How a potential on C2 polarizes the rest of nitroethylene

Nitroethylene, C₂H₃NO₂, is the planar all-trans zigzag CH₂–CH(NO₂), numbered 1 to 2 in that order, with N3(O4, O5) on C2. Its chain bonds lie in the yz plane at ±30° to +y, with the even atoms towards +z, and all its angles are 120°, with the zigzag continued by the NO₂ on C2. It has C1–C2 = 1.33, C2–N3 = 1.45, N3–O4 = 1.23 and C–H = 1.09 Å. Ĥ is the Coulomb Hamiltonian of 6 π electrons (32 more are frozen) in 5 orbitals: π₁² π₂² π₃² of Hartree–Fock (RHF) in cc-pVDZ, and the 2 virtual π combinations closest to the STO-3G space. Its rounded integrals define a finite-basis problem, not the continuum one. Energies are in Eh, with totals counted from E(RHF) = −281.519 Eh. The Fock levels are π₁ −0.714 (53% on N3), π₂ −0.441 (53% on O5), π₃ −0.435 (46% on C2), π₄ 0.111 (31% on N3) and π₅ 0.276 (40% on C2). Percentages are uncertified weights of orbitals on atoms and, below, of vectors in excitations i → a of the RHF determinant (only the largest are listed).

ψ is the lowest of 50 ¹A′ states (in Cs), with energy E₀. Let O_b be the number of π electrons on atom b, in Löwdin-orthogonalized projections of the valence STO-3G functions. Adding −εO_a to Ĥ, where a is C2, changes ⟨O_b⟩ by εR_b to first order. Bound R_b, first when b is N3. Bounds are rounded outwards. Widths are taken from the printed bounds; other table entries, intermediate steps and diagnostics use unrounded values.

As an exception, the self-response's ratio to the uncoupled one comes from the printed numbers. Its range is rounded outwards.

R_b = 2⟨f|K⁻¹|g⟩, where K = Ĥ − E₀, and f and g are the parts of O_aψ and O_bψ orthogonal to ψ. An untimed diagonalization, then verified, supplies ψ and the gap in K ⪰ Δ for each symmetry in which f has a part:
symmetry | states | lowest state | Δ | f consists of | ‖f‖ | ‖g‖ | ⟨f, g⟩
¹A′ | 49 | 39% π₂ → π₄ | 0.300 | 69% π₃ → π₅ and 9.4% π₁ → π₅ | 0.5781 | 0.6395 | −0.0391

For any x and y, with residuals r = f − Kx and s = g − Ky, J = ⟨f, y⟩ + ⟨x, s⟩ is off by ⟨r|K⁻¹|s⟩. As ‖2K⁻¹ − 1/Δ‖ ≤ 1/Δ, R_b lies in 2J + (⟨r, s⟩ ± ‖r‖‖s‖)/Δ (Barnsley–Robinson). With x = y = 0 this is (−0.03906 ± 0.5781×0.6395)/0.300 ≈ [−1.37, 1.11]. Taking x = f/ω, with f's mean excitation energy ω = 0.537, and y likewise, gives −0.1097 + (−0.008925 ± 0.09911×0.1932)/0.300 ≈ [−0.21, −0.07]. Later rows make J stationary in larger spaces: the span of O_cψ over all atoms c, or excitations of the determinant. Widths are relative to the uncertified R_b = −0.144.
x and y | dimension | ms | 2J | centre shift | ± | R_b | relative width | R_a
x = y = 0 | 0 | 0.7 | 0 | −0.13 | 1.232 | [−1.37, 1.11] | 1720% | [0.00, 2.23]
x ∝ f, y ∝ g | 1 | 0.8 | −0.11 | −0.03 | 0.064 | [−0.21, −0.07] | 97% | [1.244, 1.310]
span of all O_cψ | 4 | 1 | −0.1378 | −0.0062 | 0.0359 | [−0.180, −0.108] | 50% | [1.266, 1.292]
singles | 6 | 0.9 | −0.127 | 0.002 | 0.463 | [−0.59, 0.34] | 646% | [1.09, 1.84]
up to doubles | 27 | 1 | −0.135 | −0.01 | 0.299 | [−0.45, 0.16] | 424% | [1.12, 1.81]
up to triples | 43 | 1 | −0.143 | −0.0019 | 0.0131 | [−0.159, −0.131] | 19% | [1.2770, 1.2822]

The 4 vectors made from the correlated ψ give an interval 8.5 times narrower than the 27 excitations of the determinant.

For all atoms, beside the uncertified sum over uncoupled RHF orbitals:
b | bonds from C2 | ⟨f, g⟩ | uncoupled | x ∝ f, y ∝ g | span of all O_cψ | up to triples | first of all the trial spaces to fix the sign
C2 | 0 | 0.3343 | 1.400 | [1.244, 1.310] | [1.266, 1.292] | [1.2770, 1.2822] | x ∝ f, y ∝ g
C1 | 1 | −0.2991 | −1.348 | [−1.240, −1.169] | [−1.226, −1.196] | [−1.2150, −1.2085] | x ∝ f, y ∝ g
N3 | 1 | −0.0391 | −0.052 | [−0.21, −0.07] | [−0.180, −0.108] | [−0.159, −0.131] | x ∝ f, y ∝ g
O4 | 2 | 0.0059 | −0.003 | [0.01, 0.15] | [0.053, 0.115] | [0.069, 0.098] | x ∝ f, y ∝ g
O5 | 2 | −0.0021 | 0.003 | [−0.07, 0.06] | [−0.038, 0.021] | [−0.020, 0.008] | never

The uncoupled estimate has the wrong sign at O4. By the best bounds on R_a, the self-response is 0.91 to 0.92 times the uncoupled one.